Casimir bounds for spins 1/2 on a triangulated polyhedron with 10 vertices

All 10 sites have spin s = 1/2. H = Σ J Sᵢ·Sⱼ over 24 bonds:
J = 1 on the path 1–2–…–10, 1–3, 1–5, 1–6, 2–6, 2–9, 3–5, 3–9, 4–8, 4–9, 5–7, 5–8, 6–9, 6–10, 7–10, 8–10
Bound E₀, the lowest of its 1024 energies, by splitting H into solvable pieces.

Bounds are rounded outwards (lower ones down, upper ones up). Gaps, the slack and its shares come from the printed numbers.

If H is a sum of pieces, E₀ is at least the sum of their lowest eigenvalues. S(A) sums the spins on the sites A, so S(A)² = Σ s(s+1) + 2Σ Sᵢ·Sⱼ. Two such spins of sizes a and b, coupled to c (written a ⊗ b → c), have S(A)·S(B) = [c(c+1) − a(a+1) − b(b+1)]/2. Images are under the 4 symmetries generated by (1 2)(5 9)(7 10) and (1 7)(2 10)(3 8).

Minimizing each bond, E₀ ≥ −24×(1/2)×(1/2 + 1) = −18. That would need S₅·S(1,3,4,6,7,8) = −6×0.75 = −4.5, below its minimum −2.

A star is a site with some of its neighbours. A linear program shares the couplings among stars:
  0.5 S₅·S(1,3,4,6,7,8) ≥ −0.5×(1/2)×(3 + 1) = −1; likewise S₉·S(2,3,4,6,8,10)
  0.5 S₆·S(1,2,5,7,9,10) ≥ −0.5×(1/2)×(3 + 1) = −1
  0.5 S₃·S(1,2,4,5,9) ≥ −0.5×(1/2)×(5/2 + 1) = −0.875; likewise S₈·S(4,5,7,9,10)
  0.5 S₁·S(2,3,5,6) ≥ −0.5×(1/2)×(2 + 1) = −0.75; likewise S₂·S(1,3,6,9), S₇·S(5,6,8,10) and S₁₀·S(6,7,8,9)
  0.5 S₄·S(3,5,8,9) ≥ −0.5×(1/2)×(2 + 1) = −0.75
Pairs in several pieces get their full J: 2×0.5 = 1 on 1–2, 1–3, 1–5, 1–6, 3–4, 3–5, 4–5, 5–6 (and pairs equivalent by symmetry). So E₀ ≥ −2×1 − 1 − 2×0.875 − 4×0.75 − 0.75 = −8.5. No weights do better: ⟨Sᵢ·Sⱼ⟩ = −0.75 on 1–2, 7–10; −0.25 on 1–3, 1–5, 1–6, 2–3, 2–6, 2–9, 4–5, 4–9, 5–7, 6–7, 6–10, 7–8, 8–10, 9–10; −0.5 on 3–4, 4–8, 5–6, 6–9; −0.375 on 3–5, 3–9, 5–8, 8–9 obeys all such inequalities at this energy. But it makes S(1,2,3)² = 2.25 + 2×(−0.75 − 2×0.25) = −0.25, below its minimum 0.75.

Adding triangles:
  0.25 S(1,2,3)² ≥ 0.25×(1/2)×(3/2) = 0.1875; likewise S(7,8,10)²
  0.25 S(1,2,6)² ≥ 0.25×(1/2)×(3/2) = 0.1875; likewise S(6,7,10)²
  0.25 S(1,3,5)² ≥ 0.25×(1/2)×(3/2) = 0.1875; likewise S(2,3,9)², S(5,7,8)² and S(8,9,10)²
  0.25 S(1,5,6)² ≥ 0.25×(1/2)×(3/2) = 0.1875; likewise S(2,6,9)², S(5,6,7)² and S(6,9,10)²
  0.25 S(3,4,5)² ≥ 0.25×(1/2)×(3/2) = 0.1875; likewise S(3,4,9)², S(4,5,8)² and S(4,8,9)²
Pairs in several pieces get their full J: 2×0.5 = 1 on 1–2, 1–3, 1–5, 1–6, 3–4, 3–5, 4–5, 5–6 (and pairs equivalent by symmetry). Subtract the squares' s(s+1) terms, 12×0.75 = 9. So E₀ ≥ 2×0.1875 + 2×0.1875 + 4×0.1875 + 4×0.1875 + 4×0.1875 − 9 = −6. Bicliques such as S(3,6)·S(1,2,5,9) gain nothing.

Any state's mean energy bounds E₀ from above. A collinear state with 3, 6, 8 down frustrates 1–2, 1–5, 2–9, 4–5, 4–9, 5–7, 7–10, 9–10 and gives −16×0.25 + 8×0.25 = −2. In a coupled state Sᵢ acts as gᵢS(A) (projection theorem), with g = 1 at first. Joining A to B adds the energy K times the product S(A)·S(B), where K = Σ J gᵢgⱼ over the bonds between them:
  Align S(1,9) to 1: g = 1/2.
  Align S(3,8) to 1: g = 1/2.
  Align S(5,10) to 1: g = 1/2.
  S(3,8) with S₄, 1 ⊗ 1/2 → 1/2: product (0.75 − 2 − 0.75)/2 = −1, K = 2×1×(1/2) = 1, energy −1; g scales by (2 − 1)/0.75 = 4/3 and −1/3.
  S(3,4,8) with S₆, 1/2 ⊗ 1/2 → 1: product (2 − 0.75 − 0.75)/2 = 0.25, K = 0, energy 0; g scales by 1/2 and 1/2.
  S(5,10) with S₇, 1 ⊗ 1/2 → 1/2: product (0.75 − 2 − 0.75)/2 = −1, K = 2×1×(1/2) = 1, energy −1; g scales by (2 − 1)/0.75 = 4/3 and −1/3.
  S(3,4,6,8) with S(5,7,10), 1 ⊗ 1/2 → 1/2: product (0.75 − 2 − 0.75)/2 = −1, K = 3×1×(1/3)×(2/3) + 1×(−1/6)×(2/3) + 2×1×(1/2)×(2/3) + 1×(−1/3)×(1/2) + 1×(−1/3)×(1/3) = 17/18, energy −17/18; g scales by (2 − 1)/0.75 = 4/3 and −1/3.
  S(1,9) with S₂, 1 ⊗ 1/2 → 1/2: product (0.75 − 2 − 0.75)/2 = −1, K = 2×1×(1/2) = 1, energy −1; g scales by (2 − 1)/0.75 = 4/3 and −1/3.
  S(1,2,9) with S(3…8,10), 1/2 ⊗ 1/2 → 0: product (0 − 0.75 − 0.75)/2 = −0.75, K = 3×1×(4/9)×(2/3) + 3×1×(−2/9)×(2/3) + 2×1×(2/3)×(2/3) + 1×(−1/3)×(4/9) + 1×(−1/3)×(2/3) = 26/27, energy −13/18.
So E₀ ≤ −3×1 − 17/18 − 13/18 = −14/3, with S = 0.

method | certified E₀ | relative gap to −5.0320
24 bonds | ≥ −18.0000 | 258%
+ 278 stars | ≥ −8.5000 | 69%
+ 16 triangles | ≥ −6.0000 | 19%
+ 52 bicliques | ≥ −6.0000 | 19%
+ mixtures of S(A)², S(B)², S(A)·S(B) (0.3 s) | ≥ −5.3580 | 6.5%
SDP, ⟨O†O⟩ ≥ 0 for O linear in the spins (17 moments, <0.1 s) | ≥ −8.3073 | 65%
SDP, O quadratic (195 moments, 0.2 s) | ≥ −5.1373 | 2.1%
collinear | ≤ −2.0000 | 60%
coupled | ≤ −4.6666 | 7.3%
diagonalization (blocks ≤ 90, <0.1 s) | −5.0321 to −5.0320 | 0

Uncertified ⟨Sᵢ·Sⱼ⟩, averaged over images, in the ground state (coupled state in brackets): −0.384 (−0.500) on 1–2, −0.153 (−0.056) on 1–3, −0.315 (−0.194) on 1–5, −0.148 (−0.083) on 1–6, −0.467 (−0.500) on 3–4, −0.121 (−0.222) on 3–5, 0.013 (0.111) on 4–5, −0.203 (−0.333) on 5–6. The last split's slack, −5.032 + 6 = 0.968, divides among its pieces by how far their means in that state (from unrounded correlations) exceed their minima:
piece | mean | minimum | share with images
0.25 S(3,4,5)² | 0.275 | 0.1875 | 36%
0.25 S(1,3,5)² | 0.268 | 0.1875 | 33%
0.25 S(1,5,6)² | 0.229 | 0.1875 | 17%
0.25 S(1,2,6)² | 0.223 | 0.1875 | 7%
0.25 S(1,2,3)² | 0.217 | 0.1875 | 6%
Rounding makes the shares total 99%.

Diagonalization finds S = 0 for the ground state. It puts other total spins, led by 1, above −4.4591, so at least 0.5729 higher.